4 to 7 fermions held together by an exponential well in one dimension

N identical fermions move in the one-dimensional continuum at zero total momentum, with H = Σpᵢ²/2m + Σv(rᵢⱼ) over all pairs and v(r) = −12 exp(−r). Units are ħ = m = 1. All have the same spin. Bound the bottom E of the spectrum for N = 4, 6 and 7.

Bounds are rounded outwards (lower ones down, upper ones up), with each boson energy in the summary rounded up. Gaps come from the printed numbers.

Pairs. At zero total momentum H is the sum over pairs of ap² + v with a = 2/N (Hall–Post), so an even pair is above that operator's lowest even level, and an odd pair above its lowest odd one (0 if there is none). Here every pair is odd.
Stars. H is also half the sum, over each choice of a central particle, of the others moving independently around it in ap² + v with a = 1/(N − 1) (Lévy-Leblond). They must fill its levels by Pauli's rule. Let Fₙ be the sum of the lowest n, and F′ₙ the same for particles that must vanish at the centre, which see each odd level twice. A spin state with n particles then contributes [(N − n)Fₙ + nF′ₙ₋₁]/2.
Upper bounds come from determinants of oscillator orbitals, the lowest being exp(−r²/2s). With Q quanta, their internal kinetic energy is (Q + (1/2)(N − 1))/2s, and their potential energy is a sum of Talmi integrals Iₖ, the means of v in the densities r²ᵏ exp(−r²/2s). As v is concave in r², any tangent α + λr² lies above it, and that solvable problem bounds E from the same side (envelope theory).

N = 4. At a = 1/2 the even and odd levels are at least −8.285 and −4.323. So E ≥ 6 × (−4.323) ≥ −25.94. At a = 1/3 the lowest states are at or above −8.699, −5.073, −3.225 and −1.867, so E ≥ 2 F′₃ = 2 × (−12.013) ≥ −24.03. The determinant has Q = 6 and ⟨H⟩ = 3.75/s + (475/64)I₁ − (159/16)I₂ + (465/32)I₃ − (175/16)I₄ + (315/64)I₅. At s = 0.329, I₀, I₁, … ≈ −8.010, −5.153, −3.814, −2.994, −2.431, −2.020, so ⟨H⟩ ≈ 11.40 − 27.20 and E ≤ −15.80. The tangent at r = 1.2 has α ≈ −5.783 and λ ≈ 1.506, so E ≤ 6α + 7.5√(8λ) ≤ −8.66.

N = 6. At a = 1/3 the even and odd levels are at least −8.699 and −5.073. So E ≥ 15 × (−5.073) ≥ −76.1. At a = 1/5 the lowest states are at or above −9.164, −5.954, −4.211, −2.851, −1.908 and −1.173, so E ≥ 3 F′₅ = 3 × (−18.783) ≥ −56.4. The determinant has Q = 15 and ⟨H⟩ = 8.75/s + ⟨V⟩. At s = 0.324, ⟨H⟩ ≈ 27.0 − 62.1 and E ≤ −35.1. The tangent at r = 1.4 has α ≈ −5.031 and λ ≈ 1.057, so E ≤ 15α + 17.5√(12λ) ≤ −13.1.

N = 7. At a = 2/7 the even and odd levels are at least −8.846 and −5.347. So E ≥ 21 × (−5.347) ≥ −112.3. At a = 1/6 the lowest states are at or above −9.316, −6.249, −4.553, −3.208, −2.253, −1.488 and −0.938, so E ≥ 3.5 F′₆ = 3.5 × (−21.890) ≥ −76.7. The determinant has Q = 21 and ⟨H⟩ = 12/s + ⟨V⟩. At s = 0.326, ⟨H⟩ ≈ 36.8 − 83.2 and E ≤ −46.4. The tangent at r = 1.51 has α ≈ −4.652 and λ ≈ 0.8778, so E ≤ 21α + 24√(14λ) ≤ −13.5.

Summary. The first bound puts every pair in the even level. The gap is between the best lower bound and the upper one, relative to the size of the lower bound.
N | no Pauli rule | parity | stars | upper bound | gap
4 | −49.71 | −25.94 | −24.03 | −15.80 | 34% (stars)
6 | −130.5 | −76.1 | −56.4 | −35.1 | 38% (stars)
7 | −185.8 | −112.3 | −76.7 | −46.4 | 40% (stars)
Subtracting the energy of a Gaussian state of as many bosons proves that antisymmetry costs at least −24.03 + 49.49 = 25.46 for N = 4, −56.4 + 130.0 = 73.6 for N = 6 and −76.7 + 185.1 = 108.4 for N = 7.